The low levels of Li₂H₇¹²⁺ as a piece of the square lattice

Nuclei 1–9, of charges 1, 3, 1, 1, 1, 3, 1, 1, 1, are fixed in the xy plane at (0,1), (1,0), (1,1), (1,2), (2,2), (3,0), (3,1), (3,2) and (4,1), in units of 0.5. An electron in ℝ³, at distances r₁, …, r₉ from them, has H = −½Δ − 1/r₁ − 3/r₂ − 1/r₃ − 1/r₄ − 1/r₅ − 3/r₆ − 1/r₇ − 1/r₈ − 1/r₉ in atomic units. Which levels lie below −8.82, and in what order?

Bounds are rounded outwards (lower ones down, upper ones up). Gaps come from the printed bounds.

The point group C₂v makes the sites within {1,9}, {2,6}, {3,7} and {4,8} equivalent. Its 4 symmetry sectors are named here by a function that belongs to each, about the centroid, (s) being the invariant one. The second level of (s) is called 2(s). One s orbital on each of the 9 sites spans 5×(s) and 4×(x), and the 27 p orbitals span 9×(s), 9×(x), 5×(z) and 4×(xz).

The table gives the distances Rᵢⱼ and, from their unrounded values, the potential of the other charges Zⱼ and ⟨H⟩ (rounded up) in each nucleus's own 1s orbital.
site | to 1,9 | to 2,6 | to 3,7 | to 4,8 | to 5 | Σ Zⱼ/Rᵢⱼ | 1s energy
1 | 2 | 0.707, 1.58 | 0.5, 1.5 | 0.707, 1.58 | 1.12 | 12.2 | −8.70
2 | 0.707, 1.58 | 1 | 0.5, 1.12 | 1, 1.41 | 1.12 | 10.5 | −14.6
3 | 0.5, 1.5 | 0.5, 1.12 | 1 | 0.5, 1.12 | 0.707 | 16.7 | −9.88
4 | 0.707, 1.58 | 1, 1.41 | 0.5, 1.12 | 1 | 0.5 | 13.1 | −9.11
5 | 1.12 (×2) | 1.12 (×2) | 0.707 (×2) | 0.5 (×2) | – | 14.0 | −9.48

By Birman–Schwinger, the levels below −(4.2)²/2 are as many as the eigenvalues above 4.2 of Σ ZᵢPᵢₙ/n, where Zᵢ is site i's charge and Pᵢₙ projects on its shell n of Sturmians (hydrogen orbitals with exponent 4.2) in the inner product of −½Δ + 8.82. Past shell N, replacing 1/n by 0 can only lower that count, and by 1/(N+1) only raise it. The larger count is finite once 13/(N+1) < 4.2, from N = 3 on. Interval arithmetic gives these numbers of levels in each sector, and of states in all:
N | (s) | (x) | (z) | others | states | time
2 | ≥1 | ≥0 | ≥0 | ≥0 | ≥1 | 7 ms
3 | 1–5 | 1–3 | 0–1 | 0 | 2–9 | 20 ms
4 | 2–3 | 1–2 | 1 | 0 | 4–6 | 30 ms
6 | 3 | 2 | 1 | 0 | 6 | 0.1 s
So exactly 6 states, not counting spin, lie below −8.82.

Moving the exponent from 4.2 until a count changes encloses each level E.
level | N=4 (0.1 s) | N=6 (0.2 s) | N=10 (2.7 s) | functions | last gap/(−E)
1(s) | [−16.7, −15.2] | [−16.35, −15.99] | [−16.259, −16.188] | 1005 | 0.4%
2(s) | [−12.7, −10.8] | [−12.27, −11.93] | [−12.178, −12.116] | 1005 | 0.5%
3(s) | [−9.80, −7.25] | [−9.41, −9.04] | [−9.344, −9.314] | 1005 | 0.3%
1(x) | [−15.1, −12.2] | [−14.47, −13.86] | [−14.31, −14.18] | 975 | 0.9%
2(x) | [−10.7, −7.0] | [−9.94, −9.24] | [−9.77, −9.65] | 975 | 1%
1(z) | [−9.89, −9.09] | [−9.779, −9.688] | [−9.7644, −9.7572] | 755 | 0.07%
Of 11 pairs of levels in different sectors, these columns order 7, 9 and 10. N = 10 proves 1(s) < 1(x) < 2(s) < (2(x), 1(z), overlapping) < 3(s).

The counts are also what Lehmann's method needs. If (H−λ)(H+8.82) is negative on the span of m independent trial functions of a sector, the top m of its counted levels lie above λ. With Ritz's upper bounds, even-tempered s, p, d and f Gaussians of that symmetry give
1(x) in [−14.262680, −14.262602] and 2(x) in [−9.72677, −9.72654] (460 functions, 52 s);
1(z) in [−9.7646, −9.7628] (212 functions, 29 s).
Taking the better of each pair of bounds, 1(s) < 1(x) < 2(s) < 1(z) < 2(x) < 3(s).

The first excitation, to 1(x), costs between 1.92 and 2.00.

With all lengths times 0.5, N = 10 gives 1(s) in [−26.669, −26.641], 1(x) in [−19.403, −19.355], 2(s) in [−16.716, −16.685], 1(z) in [−13.8516, −13.8475], 2(x) in [−10.336, −10.286] and 3(s) in [−11.460, −11.444]. So on the way 2(x) crosses 3(s).